The order of the low levels of Be₂Li⁹⁺ (equilateral triangle, R = 1.25 bohr)

Two electrons move in the continuum around fixed nuclei: Be(1), Be(2) and Li form an equilateral triangle of side R, where R = 1.25. In atomic units Ĥ = h₁ + h₂ + 1/r₁₂, with h = −∇²/2 − 4/r_Be(1) − 4/r_Be(2) − 3/r_Li. Energies omit the nuclear repulsion, 2·12/1.25 + 16/1.25 = 32. The point group is C2v, with Be(1) at (0, 0.63, −0.30), Be(2) at (0, −0.63, −0.30) and Li at (0, 0, 0.79). Levels are numbered 1¹A₁, 2¹A₁, … in each sector. How much of their order can be proved?

Bounds are rounded outwards (lower ones down, upper ones up). Gaps come from the printed numbers.

The states of h below −2.87 are counted by the eigenvalues above 1 of its Birman–Schwinger kernel. Expanding that in 1950 Sturmians, with a bound on the rest, shows that eigenvalue number 29 is at most 0.977, so there are only 28: 12×a₁ + 7×b₂ + 6×b₁ + 3×a₂. Gaussian orbitals |i⟩ approximate those, and 3×a₁ + 3×b₂ + b₁ + a₂ more allow for correlation. Bounds on their residuals prove h ≥ Σ eᵢ|i⟩⟨i| − 2.87(1 − P), where P projects on all 36. These are the main ones used below, with their radius about the centre of charge, their mean inverse distance from each kind of centre (which shows where they sit) and their e:

orbital | √⟨r²⟩ | ⟨1/r_Be(1)⟩ | ⟨1/r_Li⟩ | e
1a₁ | 0.736 | 2.26 | 0.92 | −14.162
1b₂ | 0.795 | 2.51 | 0.81 | −13.262
2a₁ | 0.871 | 0.99 | 2.96 | −10.843
1b₁ | 1.00 | 1.03 | 0.91 | −7.583
3a₁ | 0.99 | 1.37 | 0.83 | −7.106
4a₁ | 1.1 | 1.03 | 1.16 | −6.655
2b₂ | 1.2 | 0.97 | 1.11 | −6.528

Without repulsion a configuration has its bare energy, the sum of its e. A state with an electron outside P is only known to lie above −14.162 − 2.87 = −17.032, a ceiling on every bound from these orbitals. Bazley's projection restores part of the repulsion: by Cauchy–Schwarz, 1/r₁₂ is at least the operator that is (Q r₁₂ Q)⁻¹ on a set Q of configurations and 0 elsewhere, so that replacement lowers every level. Here Q holds all 1296 products, and the true Ĥ in the same space gives upper bounds (21 s). Each gap is relative to the level's distance below the one-electron ion at −14.149.

level | leading configuration (uncertified) | its bare energy | lower | upper | gap
1¹A₁ | (1a₁)² 89% | −14.162 − 14.162 = −28.324 | −27.054 | −26.982 | 0.56%
1³B₂ | 1a₁ 1b₂ over 99% | −14.162 − 13.262 = −27.424 | −26.576 | −26.539 | 0.30%
1¹B₂ | 1a₁ 1b₂ 96% | −14.162 − 13.262 = −27.424 | −25.383 | −25.132 | 2.3%
2¹A₁ | (1b₂)² 77% | −13.262 − 13.262 = −26.524 | −24.907 | −24.718 | 1.8%
1³A₁ | 1a₁ 2a₁ over 99% | −14.162 − 10.843 = −25.005 | −24.146 | −24.101 | 0.45%
3¹A₁ | 1a₁ 2a₁ 85% | −14.162 − 10.843 = −25.005 | −23.935 | −23.800 | 1.4%
2³B₂ | 1b₂ 2a₁ over 99% | −13.262 − 10.843 = −24.105 | −23.270 | −23.223 | 0.52%
2¹B₂ | 1b₂ 2a₁ 96% | −13.262 − 10.843 = −24.105 | −23.149 | −23.055 | 1.1%
1³B₁ | 1a₁ 1b₁ 99% | −14.162 − 7.583 = −21.745 | −20.845 | −20.796 | 0.74%
1¹B₁ | 1a₁ 1b₁ 98% | −14.162 − 7.583 = −21.745 | −20.747 | −20.655 | 1.4%
2³A₁ | 1a₁ 3a₁ 98% | −14.162 − 7.106 = −21.268 | −20.259 | −20.208 | 0.84%
4¹A₁ | 1a₁ 3a₁ 89% | −14.162 − 7.106 = −21.268 | −20.154 | −19.938 | 3.7%
5¹A₁ | (2a₁)² 84% | −10.843 − 10.843 = −21.686 | −20.067 | −19.924 | 2.5%
1³A₂ | 1b₂ 1b₁ 96% | −13.262 − 7.583 = −20.845 | −19.950 | −19.899 | 0.89%
3³A₁ | 1a₁ 4a₁ 97% | −14.162 − 6.655 = −20.817 | −19.942 | −19.895 | 0.82%
1¹A₂ | 1b₂ 1b₁ 92% | −13.262 − 7.583 = −20.845 | −19.941 | −19.882 | 1.0%
3³B₂ | 1a₁ 2b₂ 96% | −14.162 − 6.528 = −20.690 | −19.882 | −19.841 | 0.72%

The same calculation puts every other level at −19.837 or above, so exactly 9·1 + 8·3 = 33 states lie lower, counting each level's spin and spatial degeneracy. The proved order is 1¹A₁ < 1³B₂ < 1¹B₂ < 2¹A₁ < 1³A₁ < 3¹A₁ < 2³B₂ < 2¹B₂ < 1³B₁ < 1¹B₁ < 2³A₁ < {4¹A₁, 5¹A₁, 1³A₂, 3³A₁, 1¹A₂, 3³B₂}, with chains of overlapping enclosures in braces. Within braces, 4¹A₁, 5¹A₁, 1³A₂ and 3³A₁ lie below 3³B₂. Repulsion puts 2³A₁ below 5¹A₁, although 1a₁ 3a₁ starts 0.418 above (2a₁)².

Separate Temple–Lehmann bounds with correlated Gaussians narrow 1¹A₁ to [−26.986283, −26.986113], 1³B₂ to [−26.5406097, −26.5405640] and 1¹B₂ to [−25.148139, −25.147980].

Where one configuration makes up at least half of both a triplet and a singlet of the same symmetry, the best of these enclosures test Hund's rule. The means are those of the pure configuration in each spin:

configuration | levels | ⟨r₁₂⟩ | ⟨1/r₁₂⟩ | singlet − triplet | lower level
1a₁ 1b₂ | 1³B₂, 1¹B₂ | 1.26, 0.565 | 0.862, 2.44 | [1.3924250, 1.3926297] | triplet
1a₁ 2a₁ | 1³A₁, 3¹A₁ | 1.25, 1.14 | 0.885, 1.10 | [0.166, 0.346] | triplet
1b₂ 2a₁ | 2³B₂, 2¹B₂ | 1.28, 1.23 | 0.858, 0.997 | [0.074, 0.215] | triplet
1a₁ 1b₁ | 1³B₁, 1¹B₁ | 1.20, 1.10 | 0.963, 1.14 | [0.049, 0.190] | triplet
1a₁ 3a₁ | 2³A₁, 4¹A₁ | 1.10, 1.04 | 1.08, 1.40 | [0.054, 0.321] | triplet
1b₂ 1b₁ | 1³A₂, 1¹A₂ | 1.20, 1.18 | 0.973, 1.06 | [−0.042, 0.068] | undecided